Ground-state bootstrap of coupled anharmonic modes

On the whole of ℝ², with ħ = 1, H = ½(p_x² + p_y²) + V and
  V = 0.5x² + 0.25x⁴ + y⁴ − 0.5x²y².
Bound the ground energy E₀ on both sides.

Bounds, including derived ones, are rounded outwards (lower ones down, upper ones up). Widths, growth factors and percentages come from the printed numbers, and keep two significant digits.

The ground state is invariant under y → −y and x → −x. The partial derivatives of V are
  V_x = x³ − xy² + x
  V_y = −x²y + 4y³
Stationarity, ⟨[H, O]⟩ = 0, gives
  O = xp_x: ⟨p_x²⟩ = ⟨x⁴⟩ − ⟨x²y²⟩ + ⟨x²⟩
  O = yp_y: ⟨p_y²⟩ = −⟨x²y²⟩ + 4⟨y⁴⟩
So E₀ = ⟨ε⟩, with ε = 0.75x⁴ − 1.5x²y² + 3y⁴ + x².

Every state has ⟨O†O⟩ ≥ 0, and the ground state also has ⟨O†[H, O]⟩ ≥ 0, as O cannot lower its energy. For O = ∂_x + W, with a polynomial W, these are ⟨P⟩ ≥ 0 and ⟨N⟩ ≥ 0, where
  P = xV_x + W² − W_x, N = ½V_xx − 2WV_x + 0.5|∇W|², and likewise in the other variables.

From below:
  O = ∂_x + x: P₁ = x⁴ − x²y² + 2x² − 1
  O = ∂_y + 1.1y: P₂ = −x²y² + 4y⁴ + 1.21y² − 1.1
  ε − 0.5P₁ − 0.5P₂ = 0.25x⁴ − 0.5x²y² + y⁴ − 0.605y² + 1.05
This equals 0.92 + vᵀGv, where the positive pivots of G's Gaussian elimination show that it is a sum of squares:
  v = (y², x², 1), G = [1, −0.25, −0.3025; −0.25, 0.25, 0; −0.3025, 0, 0.13], pivots ≈ 1.0, 0.19, 0.0080
Hence E₀ ≥ 0.92.

From above:
  O = ∂_x + 1.6x: N₃ = −3.2x⁴ + 3.2x²y² − 1.7x² − 0.5y² + 1.78
  O = ∂_y + 2.7y: N₄ = 5.4x²y² − 21.6y⁴ − 0.5x² + 6y² + 3.645
  −ε − 0.4N₃ − 0.2N₄ = 0.53x⁴ − 0.86x²y² + 1.32y⁴ − 0.22x² − y² − 1.441
This equals −1.85 + vᵀGv:
  v = (y², x², 1), G = [1.32, −0.43, −0.5; −0.43, 0.53, −0.11; −0.5, −0.11, 0.409], pivots ≈ 1.3, 0.39, 0.029
Hence E₀ ≤ 1.85.

From below:
  O = ∂_x + 1.1x + 0.23x³ − 0.21xy²: P₅ = 0.0529x⁶ − 0.0966x⁴y² + 0.0441x²y⁴ + 1.506x⁴ − 1.462x²y² + 1.52x² + 0.21y² − 1.1
  O = ∂_x + 1.1x + 0.24x³ − 0.17xy²: N₆ = −0.48x⁶ + 0.82x⁴y² − 0.34x²y⁴ − 2.4208x⁴ + 2.4754x²y² + 0.01445y⁴ + 0.092x² − 0.687y² + 1.105
  O = ∂_y + 1.1y − 0.21x²y + 0.69y³: P₇ = 0.0441x⁴y² − 0.2898x²y⁴ + 0.4761y⁶ − 1.462x²y² + 5.518y⁴ + 0.21x² − 0.86y² − 1.1
  O = ∂_y + 1.1y − 0.24x²y + 0.68y³: N₈ = −0.48x⁴y² + 3.28x²y⁴ − 5.44y⁶ + 0.0288x⁴ + 1.8256x²y² − 6.7192y⁴ − 0.764x² + 8.244y² + 0.605
  ε − 0.6P₅ − 0.0662N₆ − 0.61P₇ − 0.0539N₈ = 0.000036x⁶ + 0.002647x⁴y² − 0.003966x²y⁴ + 0.002795y⁶ + 0.00510464x⁴ + 0.00674868x²y² − 0.00477171y⁴ − 0.0050108x² − 0.0002722y² + 1.2252395
This equals 1.222 + 0.000036x⁶ + Σ vᵀGv:
  v = (y², x², 1), G = [0.00136829, 0.00139434, −0.0018611; 0.00139434, 0.00510464, −0.0025054; −0.0018611, −0.0025054, 0.0032395], pivots ≈ 0.0014, 0.0037, 6.1×10⁻⁴
  v = (y³, x²y, y), G = [0.002795, −0.001983, −0.00307; −0.001983, 0.002647, 0.00198; −0.00307, 0.00198, 0.00345], pivots ≈ 0.0028, 0.0012, 4.6×10⁻⁵
Hence E₀ ≥ 1.222.

Give weight 1 to x and y and weight 2 to each momentum. Both conditions, for all O up to a total weight, and stationarity, for products of two such O, form a semidefinite program in the moments. Its least and greatest ⟨H⟩ bound E₀, and its duals are checked exactly. The width between the bounds is relative to the zero-point energy, E₀ − min V ≈ 1.23.

constraints | free moments | lower | upper | width | seconds
⟨V⟩ with position moments only | 5 | −0.0001 | none | — | 0.02
weight 2, without ⟨O†[H, O]⟩ ≥ 0 | 5 | 0.93 | none | — | 0.02
weight 2 (8 operators) | 5 | 0.93 | 1.82 | 0.72 | 0.04
weight 3 (16 operators) | 10 | 1.2302 | 1.270 | 0.032 | 0.05
weight 4 (30 operators) | 16 | 1.233475 | 1.23420 | 5.9×10⁻⁴ | 0.08
weight 5 (50 operators) | 25 | 1.23349746 | 1.2334989 | 1.2×10⁻⁶ | 0.2
weight 6 (80 operators) | 35 | 1.23349753 | 1.23349755 | 1.6×10⁻⁸ | 0.7

Trial states give E₀ ≤ 1.2351 (Hartree product) and E₀ ≤ 1.23349754 (44 oscillator states a variable). The bootstrap's upper bound passes the first at weight 4.

With constraints left out at weight 4, each bound's distance from the opposite end of the best interval, [1.23349753, 1.23349754], grows by the factor in brackets:

restriction | lower | upper
no product of two momenta | 1.23331 (×8.3) | 1.23430 (×1.1)
no O above weight 2 mixes variables | 1.2315 (×89) | 1.2417 (×12)
⟨O†O⟩ only to weight 3 | 1.2304 (×140) | 1.247 (×19)
no O of weight 4 acts on x | 1.23256 (×42) | 1.246 (×18)
no O of weight 4 acts on y | 1.2307 (×120) | 1.264 (×43)

The same constraints bound other means. The further columns are uncertified.

mean of | certified at weight 4 | a loose optimum at weight 2, without ⟨O†[H, O]⟩ ≥ 0 | Hartree product state
x² | [0.38031, 0.38081] | 0.49 | 0.38
y² | [0.3009, 0.3022] | 0.44 | 0.30
x²y² | [0.12084, 0.12160] | 0.22 | 0.11
x⁴ | [0.40479, 0.40544] | 0.24 | 0.40
p_x² | [0.66425, 0.66465] | 0.51 | 0.67

The covariance of x² and y² is in [0.0057, 0.0072], so they are correlated. O = x − 0.04x³ + 0.04xy² has zero mean, ⟨O[H, O]⟩ ≤ 0.4694 and ⟨O²⟩ ≥ 0.3583, so E₁ − E₀ ≤ 1.311 (diagonalization gives 1.307). A Gaussian with variances 0.37 and 0.29 gives E₀ ≤ 1.2552, above the best upper bound by 1.8% of the zero-point energy.